Spin conditions in density-matrix bounds: SNO with N–O at 1.7 Å, (5e, 5o)

The model geometry is Cs, with these bond lengths in Å: N–S 1.59; N–O 1.18. Angle: O–N–S 140°. From there N–O is set to 1.7 Å, the pieces moving rigidly. H is the Coulomb Hamiltonian of 5 electrons in the 5 natural orbitals of a ²A′ CASSCF/cc-pVDZ solution, with 13 inner orbitals (10 a′, 3 a″) kept full. This finite model is defined by its integrals in double precision, and its lower bounds say nothing about the continuum.

Orbitals (Cs labels; main atomic weights):
1 (a′): on N; N 2s 51%, N 2p 39%
2 (a′): σ(N–O); O 2p 52%, N 2p 42%
3 (a′): O 2p
4 (a′): σ*(N–O); O 2p 43%, N 2p 42%
5 (a″): π*(N–S); N 2p 50%, S 3p 32%, non-valence 16%

The determinant Φ with occupations |22100⟩ and unpaired spins up lies at −526.5955 hartree. E is H's lowest doublet eigenvalue, in millihartree (mEh) from there, and −E will be called the correlation energy. How much does each way of imposing the spin tighten the lower bound, and can the bounds order the doublet and the quartet of this H?

Energy bounds are rounded outwards (lower ones down, upper ones up). The gaps and percentages that follow come from the printed numbers, and are rounded up where marked ≤.

⟨H⟩ is linear in the one- and two-electron density matrices (the moments), so its minimum under conditions that every state obeys is a lower bound, here certified in interval arithmetic. The minimizing moments are called the optimum. With annihilators a, occupations n = a†a and their total N, ⟨B†B⟩ ≥ 0 for any linear combination B of monomials aa (D), a†a† (Q) or a†a (G). For aaa (T1) or a†aa (T2), the three-electron terms cancel in ⟨B†B + BB†⟩ ≥ 0. T2′ is ⟨B†B + CC†⟩ ≥ 0, where C is of type a†aa and B adds single annihilators to it.

Full CI (40 ²A′ functions) gives a state Ψ with the leading weights |22100⟩ 0.886, |20120⟩ 0.079, |21110⟩ 0.016, |02102⟩ 0.0063, |20210⟩ 0.0044, |11210⟩ 0.0039 and occupations 1.979, 1.809, 1.007, 0.188, 0.017. Ψ proves E ≤ −85.141 and is numerically exact, so a lower bound's gap to that is its own slack. The lowest quartet (⁴A′, led by |21110⟩ 0.945, |12110⟩ 0.042) is at most 35.840 and the lowest sextet (⁶A″, led by |11111⟩ 1.00) is at most 473.7.

With only ⟨X(N − 5)⟩ = 0, for X = 1 or a†a, every spin is admitted. ⟨X(S_z − 1/2)⟩ = 0 admits every S ≥ 1/2. ⟨S²⟩ = 3/4 can also be put on spin-averaged moments. One can also fix ⟨S²⟩ together with any S_z of the doublet. In the top component, S_z = 1/2, which is Ψ's and has 3 ↑ and 2 ↓ electrons, ⟨S₋S₊⟩ = 3/4 − 1/2×3/2 = 0, so ⟨XS₊⟩ = 0 as well.

Lower bounds on E, with gaps over the correlation energy:
imposed | moments | DQG | DQG+T1 | DQG+T1+T2′ | seconds | ⟨S²⟩ at DQG
no spin | 118 | −93.95 (10%) | −87.24 (2.5%) | −85.605 (0.54%) | 0.1/0.2/0.5 | 0.75
S², averaged | 118 | −93.95 (10%) | −87.126 (2.3%) | −85.604 (0.54%) | 0.09/0.2/0.5 | 0.75
S_z = 1/2 alone | 273 | −87.49 (2.8%) | −85.368 (0.27%) | −85.144 (0.0035%) | 0.2/0.4/1.7 | 0.76
S², S_z = 1/2, S₊ | 273 | −87.31 (2.5%) | −85.338 (0.23%) | −85.143 (≤ 0.0024%) | 0.2/0.3/1.7 | 0.75

The top component closes 75% of the averaged DQG gap.

With S_z = 1/2 alone, the DQG optimum breaks ⟨XS₊⟩ = 0 for X = a†₃↓a₃↑.
term of XS₊ | Ψ | that optimum
a†₁↑a†₃↓a₃↑a₁↓ | 0.000 | 0.000
a†₂↑a†₃↓a₃↑a₂↓ | −0.006 | −0.004
n₃↓ − n₃↑n₃↓ | 0.011 | 0.014
a†₃↓a†₄↑a₄↓a₃↑ | −0.005 | −0.004
a†₃↓a†₅↑a₅↓a₃↑ | 0.000 | 0.000
sum | 0.000 | 0.006

Even in the top component, the DQG optimum violates T1, for example on orbitals 1 [on N], 2 [σ(N–O)], 3 [O 2p], 4 [σ*(N–O)] and 5 [π*(N–S)]. Take B₁ = a₅↑a₄↓a₃↓ and B₂ = a₅↑a₂↓a₁↓ (braces are anticommutators).
rounded mean of | Ψ | DQG
{B₁†, B₁} = n₃↓n₄↓n₅↑ + (1−n₃↓)(1−n₄↓)(1−n₅↑) = 1 − n₃↓ − n₄↓ − n₅↑ + n₃↓n₄↓ + n₃↓n₅↑ + n₄↓n₅↑ | 0.8889 | 0.8913
{B₂†, B₂} = n₁↓n₂↓n₅↑ + (1−n₁↓)(1−n₂↓)(1−n₅↑) | 0.0017 | −0.0003
{B₁†, B₂} = [n₅↑ + (1−n₅↑)]a†₃↓a†₄↓a₂↓a₁↓ = a†₃↓a†₄↓a₂↓a₁↓ | −0.0320 | −0.0452
The last column's −0.0003 for B₂ is already impossible, and the cross term makes it worse. For B = B₁ + 12B₂, ⟨B†B + BB†⟩ = 0.8913 − 144×0.0003 − 24×0.0452 = −0.2367, against 0.3657 in Ψ. Alone, this 2×2 block gives E ≥ −87.27, closing 1.8% of the gap.

There too, the DQG optimum violates T2, for example on orbitals 2 [σ(N–O)] and 5 [π*(N–S)]. For B = a†₅↓a₅↑a₂↑, {B†, B} = n₂↑n₅↑(1−n₅↓) + (1−n₂↑)(1−n₅↑)n₅↓ = n₅↓ + n₂↑n₅↑ − n₂↑n₅↓ − n₅↑n₅↓ has the rounded mean 0.0000 in Ψ, but −0.0011 in that optimum. Alone, this inequality gains next to nothing.

With averaged moments, the DQG optimum violates T1, for example on orbitals 2 [σ(N–O)], 3 [O 2p] and 4 [σ*(N–O)]. Take B₁ = a₃↑a₂↓a₂↑ and B₂ = a₄↑a₃↓a₂↑.
rounded mean of | averaged Ψ | DQG
{B₁†, B₁} = n₂↑n₂↓n₃↑ + (1−n₂↑)(1−n₂↓)(1−n₃↑) = 1 − n₂↑ − n₂↓ − n₃↑ + n₂↑n₂↓ + n₂↑n₃↑ + n₂↓n₃↑ | 0.486 | 0.488
{B₂†, B₂} = n₂↑n₃↓n₄↑ + (1−n₂↑)(1−n₃↓)(1−n₄↑) | 0.011 | 0.001
{B₁†, B₂} = [n₂↑ + (1−n₂↑)]a†₂↓a†₃↑a₄↑a₃↓ = a†₂↓a†₃↑a₄↑a₃↓ | 0.063 | 0.080
In the last column the cross term's size exceeds the Cauchy–Schwarz limit √(0.488×0.001) = 0.022. For B = B₁ − 4B₂, ⟨B†B + BB†⟩ = 0.488 + 16×0.001 − 8×0.080 = −0.136, against 0.158 in the averaged Ψ.

The quartet is bounded with averaged moments and ⟨S²⟩ = 15/4. With the top component's bounds and the two trial energies, that encloses its height above the doublet.
conditions | quartet ≥ | at least | at most
DQG | 31.42 | 31.42 − (−85.141) = 116.561 | 35.840 − (−87.31) = 123.150
DQG+T1 | 35.789 | 35.789 − (−85.141) = 120.930 | 35.840 − (−85.338) = 121.178
DQG+T1+T2′ | 35.839 | 35.839 − (−85.141) = 120.980 | 35.840 − (−85.143) = 120.983
DQG proves that the doublet is the lower of the two in these orbitals, and the last rung pins the splitting to a width of 0.003, or 0.0025% of the trial energies' difference.